Ground state of a quantum graph with two independent loops and six Dirichlet ends

The wires are AB, AC, AD, CE, CF, DG, DI, FH, HI, HJ, HK, IL, JK, AO, FO, GO, GO, JO, KO of length 1. On each, the Hamiltonian is −d²/dx². At an end marked O, ψ = 0. At the vertices A to L, ψ is continuous and its outgoing slopes add up to zero. Bound the lowest level λ₁.

Bounds are rounded outwards (lower ones down, upper ones up), and the tabulated energies are rounded up. Gaps come from the printed bounds.

The total length is 19, and cutting AB, CE or IL would isolate a part from O, so rearrangement onto an interval with one free end gives λ₁ ≥ π²/1444 ≥ 0.00683.

The torsion function w solves −w″ = 1. Its vertex values, named after the vertices, obey Σ(own − neighbour's)/ℓ = Σℓ/2, summed over a vertex's wires, of lengths ℓ:

4A − B − C − D = 2
−2A + 2B = 1
−2A + 6C − 2E − 2F = 3
−2A + 6D − 2G − 2I = 3
−2C + 2E = 1
−2C + 6F − 2H = 3
−2D + 6G = 3
−F + 4H − I − J − K = 2
−2D − 2H + 6I − 2L = 3
−2H + 6J − 2K = 3
−2H − 2J + 6K = 3
−2I + 2L = 1

So (A, B, C, D, E, F, G, H, I, J, K, L) = (124, 141, 152, 135, 169, 112, 62, 133, 168, 92, 92, 185)/34.

wire | ℓ | w, with x from the first end | maximum | ∫w | ∫w²
AB | 1 | 62/17 + x − x²/2 | 141/34 at B | 3.980 | 15.87
AC | 1 | 62/17 + 45x/34 − x²/2 | 76/17 at C | 4.142 | 17.22
AD | 1 | 62/17 + 14x/17 − x²/2 | 3.986 at x = 14/17 | 3.892 | 15.16
CE | 1 | 76/17 + x − x²/2 | 169/34 at E | 4.804 | 23.10
CF | 1 | 76/17 − 23x/34 − x²/2 | 76/17 at C | 3.966 | 15.84
DG | 1 | 135/34 − 28x/17 − x²/2 | 135/34 at D | 2.980 | 9.27
DI | 1 | 135/34 + 25x/17 − x²/2 | 84/17 at I | 4.539 | 20.68
FH | 1 | 56/17 + 19x/17 − x²/2 | 133/34 at H | 3.686 | 13.62
HI | 1 | 133/34 + 26x/17 − x²/2 | 84/17 at I | 4.510 | 20.43
HJ | 1 | 133/34 − 12x/17 − x²/2 | 133/34 at H | 3.392 | 11.63
HK | 1 | 133/34 − 12x/17 − x²/2 | 133/34 at H | 3.392 | 11.63
IL | 1 | 84/17 + x − x²/2 | 185/34 at L | 5.275 | 27.84
JK | 1 | 46/17 + x/2 − x²/2 | 2.831 at x = 1/2 | 2.789 | 7.78
AO | 1 | 62/17 − 107x/34 − x²/2 | 62/17 at A | 1.907 | 4.75
FO | 1 | 56/17 − 95x/34 − x²/2 | 56/17 at F | 1.730 | 3.90
GO | 1 | 31/17 − 45x/34 − x²/2 | 31/17 at G | 0.995 | 1.27
GO | 1 | 31/17 − 45x/34 − x²/2 | 31/17 at G | 0.995 | 1.27
JO | 1 | 46/17 − 75x/34 − x²/2 | 46/17 at J | 1.436 | 2.67
KO | 1 | 46/17 − 75x/34 − x²/2 | 46/17 at K | 1.436 | 2.67

For a positive function, the least value of −w″/w is a lower bound (Barta), so λ₁ ≥ 1/max w ≥ 0.1837. As a trial state, w gives λ₁ ≤ ∫w/∫w² ≈ 59.85/226.6, at most 0.2642.

Grounding one more vertex (ψ = 0 there) gives a lowest level of at most λ₂. The new torsion function peaks at 4.112 for A, 4.910 for B, 4.440 for C, 37/10 for D, 4.932 for E, 4.308 for F, 29/6 for G, 11/3 for H, 3.907 for I, 9/2 for J, 9/2 for K and 4.423 for L. With H grounded it has A = 25/9, B = 59/18, C = 19/6, D = 8/3, E = 11/3, F = 14/9, G = 25/18, I = 7/3, J = 3/4, K = 3/4, L = 17/6 and peaks at E, so Barta gives λ₂ ≥ 0.272.

The energy of w is 59.85/226.6 ≈ 0.2641, and its variance is 19/226.6 − 0.2641² ≈ 0.0141. Temple's bound is 0.2641 − 0.0141/(0.272 − 0.2641), which leaves nothing. Each further step solves −v″ = w and replaces w by v. The table gives its energy and variance, and Temple's bound both with λ₂ ≥ 0.272 and with λ₂ ≥ 0.579, which an exact count of levels proves.

step | upper | variance | lower, with 0.272 | with 0.579 | smaller gap/upper | time so far
1 | 0.26412 | 0.0141 | no bound | 0.2193 | 17% | <1 ms
2 | 0.25888 | 0.0001987 | 0.24373 | 0.25825 | 0.24% | 3 ms
3 | 0.258672 | 1.044×10⁻⁵ | 0.257888 | 0.258639 | 0.013% | 6 ms
4 | 0.25865761 | 8.5×10⁻⁷ | 0.2585939 | 0.2586549 | 0.0010% | 9 ms